Bottom of the lowest band, from local energies, in a rectangular lattice with plane group pg

A particle in the infinite continuum has H = −∇² + V, where

V = −0.8 C₁ + C₂ + 0.6 C₃
C₁ = cos x
C₂ = sin x cos y
C₃ = cos x sin 2y

The coordinates are the phases bᵢ·r of the cell's reciprocal basis, so ∇² = ∂x² + 0.75∂y², with energies in units of ħ²b₁²/2m. Reciprocal vectors G = (h, j) have integer entries, and |G|² = h² + 0.75j². Bound the least energy E₀, which is measured from V's mean.

Bounds are rounded outwards (lower ones down, upper ones up). Percentages come from the printed numbers.

Term by term V ≥ −(0.8×1 + 1×1 + 0.6×1) = −2.4, and subdividing the cell proves V ≥ v = −1.6. To improve on E₀ ≥ −1.6, write H = (∇ + ∇S)†·(∇ + ∇S) + ε, with S real and periodic. Here ε = V + ∇²S − |∇S|² is the local energy of exp(−S). The first term is nonnegative and annihilates exp(−S), so min ε ≤ E₀ ≤ max ε (Barta).

Build S from C₁, C₂ and C₃. Each symmetrized wave C below has −∇²C = tC, so its coefficient in ∇Cᵢ·∇Cⱼ is that in CᵢCⱼ times (tᵢ + tⱼ − t)/2.

wave | t | size at most
C₁ | 1 | 1
C₂ | 1.75 | 1
C₃ | 4 | 1
C₄ = cos 2y | 3 | 1
C₅ = sin 2y | 3 | 1
C₆ = cos 2x | 4 | 1
C₇ = sin 2x sin y | 4.75 | 1
C₈ = sin 2x cos y | 4.75 | 1
C₉ = cos 2x cos 2y | 7 | 1
C₁₀ = cos 2x sin 2y | 7 | 1
C₁₁ = sin 2x sin 3y | 10.75 | 1
C₁₂ = cos 4y | 12 | 1
C₁₃ = cos 2x cos 4y | 16 | 1

C₁² = 1/2 + (1/2) C₆, so |∇C₁|² = 1/2 − (1/2) C₆
C₁C₂ = (1/2) C₈, so ∇C₁·∇C₂ = −(1/2) C₈
C₁C₃ = (1/2) C₅ + (1/2) C₁₀, so ∇C₁·∇C₃ = (1/2) C₅ − (1/2) C₁₀
C₂² = 1/4 + (1/4) C₄ − (1/4) C₆ − (1/4) C₉, so |∇C₂|² = 7/16 + (1/16) C₄ + (1/16) C₆ + (7/16) C₉
C₂C₃ = (1/4) C₇ + (1/4) C₁₁, so ∇C₂·∇C₃ = (1/8) C₇ − (5/8) C₁₁
C₃² = 1/4 + (1/4) C₆ − (1/4) C₁₂ − (1/4) C₁₃, so |∇C₃|² = 1 + (1/2) C₆ + (1/2) C₁₂ + C₁₃

For S = s₁C₁ + s₂C₂ + s₃C₃, ε has mean −0.5 s₁² − 0.4375 s₂² − s₃², and its terms include C₁ times −0.8 − s₁, C₂ times 1 − 1.75 s₂ and C₃ times 0.6 − 4 s₃.

The coefficients −0.8, 4/7 and 0.15 would make ∇²S cancel V. Tuned for a term-by-term estimate, S = −0.25 C₁ + 0.57 C₂ + 0.15 C₃ gives
ε = −0.19589375 − 0.55 C₁ + 0.0025 C₂ − 0.02030625 C₄ + 0.0375 C₅ − 0.00030625 C₆ − 0.021375 C₇ − 0.1425 C₈ − 0.14214375 C₉ − 0.0375 C₁₀ + 0.106875 C₁₁ − 0.01125 C₁₂ − 0.0225 C₁₃.
The waves add up to at most 1.0948 in size, so E₀ ≥ −1.291.

Tuned for the true minimum, S = −0.42 C₁ + 0.39 C₂ + 0.14 C₃ gives
ε = −0.17434375 − 0.38 C₁ + 0.3175 C₂ + 0.04 C₃ − 0.00950625 C₄ + 0.0588 C₅ + 0.06889375 C₆ − 0.01365 C₇ − 0.1638 C₈ − 0.06654375 C₉ − 0.0588 C₁₀ + 0.06825 C₁₁ − 0.0098 C₁₂ − 0.0196 C₁₃.
At (0, 0), ε ≈ −0.591, and subdivision proves −0.605 ≤ ε ≤ 0.50 everywhere.

Since min ε is concave in S, it can be maximized numerically, and then proved by subdivision. The listed waves join S in order of their terms' sizes in the last ε above. The shortfall is measured from the upper end of −0.3948 ≤ E₀ ≤ −0.3947, which Ritz's method and a Schur complement give in 428 fully symmetric functions (the ground state is positive, so it has that symmetry).

waves in S | rounded coefficients of C₁, C₂, C₃ | E₀ ≥ | relative shortfall | time
C₁, C₂ and C₃ | −0.42, 0.39, 0.14 | −0.603 | 53% | 24 ms
+ C₆, C₈ | −0.60, 0.48, 0.13 | −0.551 | 40% | 32 ms
+ C₅, C₉, C₁₁ | −0.58, 0.46, 0.13 | −0.470 | 19% | 50 ms
+ C₄, C₇, C₁₀, C₁₂, C₁₃ | −0.58, 0.48, 0.14 | −0.446 | 13% | 74 ms
+ 13 more from the previous row's ε | −0.65, 0.51, 0.13 | −0.413 | 4.6% | 0.2 s

Add one wave to C₁, C₂ and C₃ and optimize again, for six of the ten others. C₅ with a rounded coefficient of 0.031 gives E₀ ≥ −0.559 (removing 21% of the shortfall), C₈ with −0.017 gives −0.583 (9.6%), C₉ with −0.0084 gives −0.586 (8.2%) and C₁₀ with −0.015 gives −0.580 (11%). C₆ and C₁₁ each remove little or nothing.

Second-order perturbation theory gives −0.8²×(1/2)/1 − 1²×(1/4)/1.75 − 0.6²×(1/4)/4 ≈ −0.4854, which is provably too low, by about 23% of |E₀|.